Bounds on the charge dispersion of a superconducting island with Josephson energy −3 cos φ + 8 cos 2φ + 5 cos 3φ + 15 cos 6φ

A superconducting island has H = 4(n − g)² + V in units of its charging energy e²/2C, with V = −3 cos φ + 8 cos 2φ + 5 cos 3φ + 15 cos 6φ. The phase φ has period 2π, and n = −i d/dφ counts Cooper pairs, with no cut-off. The offset charge is g. Bound the charge dispersion, Δ, which is the ground energy at g = ½ minus that at g = 0.

Bounds, including derived ones, are rounded outwards (lower ones down, upper ones up). The relative width of Δ's interval comes from the printed numbers.

Gauging g away makes ψ periodic at g = 0 and antiperiodic at g = ½. Let E₀ be the lowest periodic level, and E₊ and E₋ the lowest even and odd antiperiodic ones, so that Δ = min(E₊, E₋) − E₀. In z = cos φ, V = 480z⁶ − 720z⁴ + 20z³ + 286z² − 18z − 23. Each of these states has the sign of a known function G, so μₜ = ∫zᵗ Gψ dφ are moments of a positive measure (Handy and Bessis). Write (H − E)Gh = GR, with primes for d/dz. Then ∫GRψ = 0 for h = zᵗ is their recursion, and their Hankel minors are nonnegative.
For E₀, with G = 1 and μ₀ = 1:
  R = (4z² − 4)h″ + 4zh′ + (480z⁶ − 720z⁴ + 20z³ + 286z² − 18z − 23 − E)h
  480μₜ₊₆ − 720μₜ₊₄ + 20μₜ₊₃ + 286μₜ₊₂ − 18μₜ₊₁ + [(4t² − 23) − E]μₜ − 4t(t − 1)μₜ₋₂ = 0
  μ₆ = (23 + E + 18μ₁ − 286μ₂ − 20μ₃ + 720μ₄)/480
  μ₇ = (19μ₁ + Eμ₁ + 18μ₂ − 286μ₃ − 20μ₄ + 720μ₅)/480
  μ₈ = (85 + 3E + 54μ₁ − 844μ₂ + 2Eμ₂ − 24μ₃ + 1588μ₄ − 40μ₅)/960
  μ₄μ₆ − μ₅² = (23μ₄ + Eμ₄ + 18μ₁μ₄ − 286μ₂μ₄ − 20μ₃μ₄ + 720μ₄² − 480μ₅²)/480 ≥ 0
For E₊, with G = cos(φ/2) and μ₀ = 1:
  R = (4z² − 4)h″ + (8z − 4)h′ + (480z⁶ − 720z⁴ + 20z³ + 286z² − 18z − 22 − E)h
  480μₜ₊₆ − 720μₜ₊₄ + 20μₜ₊₃ + 286μₜ₊₂ − 18μₜ₊₁ + [2(2t² + 2t − 11) − E]μₜ − 4tμₜ₋₁ − 4t(t − 1)μₜ₋₂ = 0
  μ₆ = (22 + E + 18μ₁ − 286μ₂ − 20μ₃ + 720μ₄)/480
  μ₇ = (4 + 14μ₁ + Eμ₁ + 18μ₂ − 286μ₃ − 20μ₄ + 720μ₅)/480
  μ₈ = (82 + 3E + 70μ₁ − 862μ₂ + 2Eμ₂ − 24μ₃ + 1588μ₄ − 40μ₅)/960
  μ₄μ₆ − μ₅² = (22μ₄ + Eμ₄ + 18μ₁μ₄ − 286μ₂μ₄ − 20μ₃μ₄ + 720μ₄² − 480μ₅²)/480 ≥ 0
For E₋, with G = sin(φ/2) and μ₀ = 1:
  R = (4z² − 4)h″ + (8z + 4)h′ + (480z⁶ − 720z⁴ + 20z³ + 286z² − 18z − 22 − E)h
  480μₜ₊₆ − 720μₜ₊₄ + 20μₜ₊₃ + 286μₜ₊₂ − 18μₜ₊₁ + [2(2t² + 2t − 11) − E]μₜ + 4tμₜ₋₁ − 4t(t − 1)μₜ₋₂ = 0
  μ₆ = (22 + E + 18μ₁ − 286μ₂ − 20μ₃ + 720μ₄)/480
  μ₇ = (−4 + 14μ₁ + Eμ₁ + 18μ₂ − 286μ₃ − 20μ₄ + 720μ₅)/480
  μ₈ = (82 + 3E + 38μ₁ − 862μ₂ + 2Eμ₂ − 24μ₃ + 1588μ₄ − 40μ₅)/960
  μ₄μ₆ − μ₅² = (22μ₄ + Eμ₄ + 18μ₁μ₄ − 286μ₂μ₄ − 20μ₃μ₄ + 720μ₄² − 480μ₅²)/480 ≥ 0

An h with R > 0 contradicts this, and so excludes E. For G = 1 and E = −5,
  h = z⁸ − 0.4z⁷ − 4z⁶ + 0.7z⁵ + 4.56z⁴ − 0.61z³ − 2.2z² + 0.39z + 0.961
  h′ = 8z⁷ − 2.8z⁶ − 24z⁵ + 3.5z⁴ + 18.24z³ − 1.83z² − 4.4z + 0.39
  h″ = 56z⁶ − 16.8z⁵ − 120z⁴ + 14z³ + 54.72z² − 3.66z − 4.4
  R = 480z¹⁴ − 192z¹³ − 2640z¹² + 644z¹¹ + 5346.8z¹⁰ − 1009.2z⁹ − 5224z⁸ + 918.6z⁷ + 2596.64z⁶ − 456.74z⁵ − 612.58z⁴ + 103.38z³ + 53.346z² − 8.118z + 0.302
R is positive for −1 < z < 1, with minimum 0.015 at z ≈ 0.0700. As h > 0 too, the local energy E + R/h exceeds E, and E₀ > −5 (Barta).
For G = 1 and E = −2,
  h = −z⁸ + 0.6z⁷ + 3z⁶ − 0.9z⁵ − 2.96z⁴ + 0.55z³ + 1.4z² − 0.38z − 0.567
  h′ = −8z⁷ + 4.2z⁶ + 18z⁵ − 4.5z⁴ − 11.84z³ + 1.65z² + 2.8z − 0.38
  h″ = −56z⁶ + 25.2z⁵ + 90z⁴ − 18z³ − 35.52z² + 3.3z + 2.8
  R = −480z¹⁴ + 288z¹³ + 2160z¹² − 884z¹¹ − 3854.8z¹⁰ + 1161.6z⁹ + 3397.4z⁸ − 844z⁷ − 1506.52z⁶ + 340.28z⁵ + 303.86z⁴ − 64.97z³ − 20.242z² + 3.466z + 0.707
R is positive for −1 < z < 1, with minimum 0.017 at z ≈ −0.187. Here h changes sign at z ≈ −0.972. Kept only where h < 0, so that hR < 0, the test function is a trial state of energy below E, so E₀ < −2.
For G = cos(φ/2) and E = −4.5,
  h = z⁸ − 3.6z⁶ − 0.2z⁵ + 4.1z⁴ − 1.96z² + 0.05z + 0.883
  h′ = 8z⁷ − 21.6z⁵ − z⁴ + 16.4z³ − 3.92z + 0.05
  h″ = 56z⁶ − 108z⁴ − 4z³ + 49.2z² − 3.92
  R = 480z¹⁴ − 2448z¹² − 76z¹¹ + 4846z¹⁰ + 54z⁹ − 4655.9z⁸ + 81.6z⁷ + 2245.44z⁶ − 83.1z⁵ − 503.07z⁴ + 17.64z³ + 42.098z² − 0.689z + 0.0275
R is positive for −1 < z < 1, with minimum 0.025 at z ≈ 0.00815. Also h > 0, so E₊ > −4.5.
For G = cos(φ/2) and E = −2.3,
  h = −z⁸ + 3.5z⁶ − 3.7z⁴ + 1.84z² − 0.11z − 0.775
  h′ = −8z⁷ + 21z⁵ − 14.8z³ + 3.68z − 0.11
  h″ = −56z⁶ + 105z⁴ − 44.4z² + 3.68
  R = −480z¹⁴ + 2400z¹² − 20z¹¹ − 4582z¹⁰ + 88z⁹ + 4279.9z⁸ − 157.8z⁷ − 2011.95z⁶ + 98.6z⁵ + 438.93z⁴ − 20.88z³ − 34.158z² + 0.517z + 0.9875
R is positive for −1 < z < 1, with minimum 0.016 at z ≈ 0.267. Here h < 0, so the local energy E + R/h is below E, and E₊ < −2.3.
Together these prove only E₊ − E₀ < 2.7. The table has the best bounds found as more moments are used, each with an exactly checked h. Diagonalization guides the search for E.

moments up to | E₀ | E₊ | E₋ | Δ | seconds
z⁶ | [−23.4, 25.1] | [−22.4, 26.1] | [−22.4, 26.2] | ≤ 49.5 | 0.1
z⁸ | [−17.9, 19.2] | [−17.4, 11.6] | [−17.2, 20.1] | ≤ 29.5 | 0.1
z¹⁰ | [−17.0, 11.2] | [−16.7, 11.3] | [−14.3, 12.2] | ≤ 28.3 | 0.1
z¹² | [−6.7, 2.7] | [−6.3, 0.7] | [−6.1, 4.1] | ≤ 7.4 | 0.1
z¹⁶ | [−4.3, −2.9] | [−4.1, −2.7] | [−3.2, −1.9] | ≤ 1.6 | 0.2
z²⁰ | [−3.611, −3.564] | [−3.405, −3.384] | [−2.566, −2.512] | [0.159, 0.227] | 0.3
z²⁴ | [−3.5890, −3.5866] | [−3.3954, −3.3934] | [−2.5413, −2.5374] | [0.1912, 0.1956] | 0.5
z²⁸ | [−3.587859, −3.587764] | [−3.394434, −3.394335] | [−2.539488, −2.539393] | [0.193330, 0.193524] | 0.7

The last interval for Δ has a width of 0.0010 times its midpoint. At g = ½ the ground state is even about φ = 0 in this gauge, and the first excitation energy lies in [0.854847, 0.855041].

The same method gives Δ as the capacitance is scaled, with V and the unit of energy kept.

factor | Δ
0.5 | [0.89598, 0.89673]
1 | [0.193330, 0.193524]
2 | [0.017829, 0.017855]
3 | [0.00224051, 0.00224067]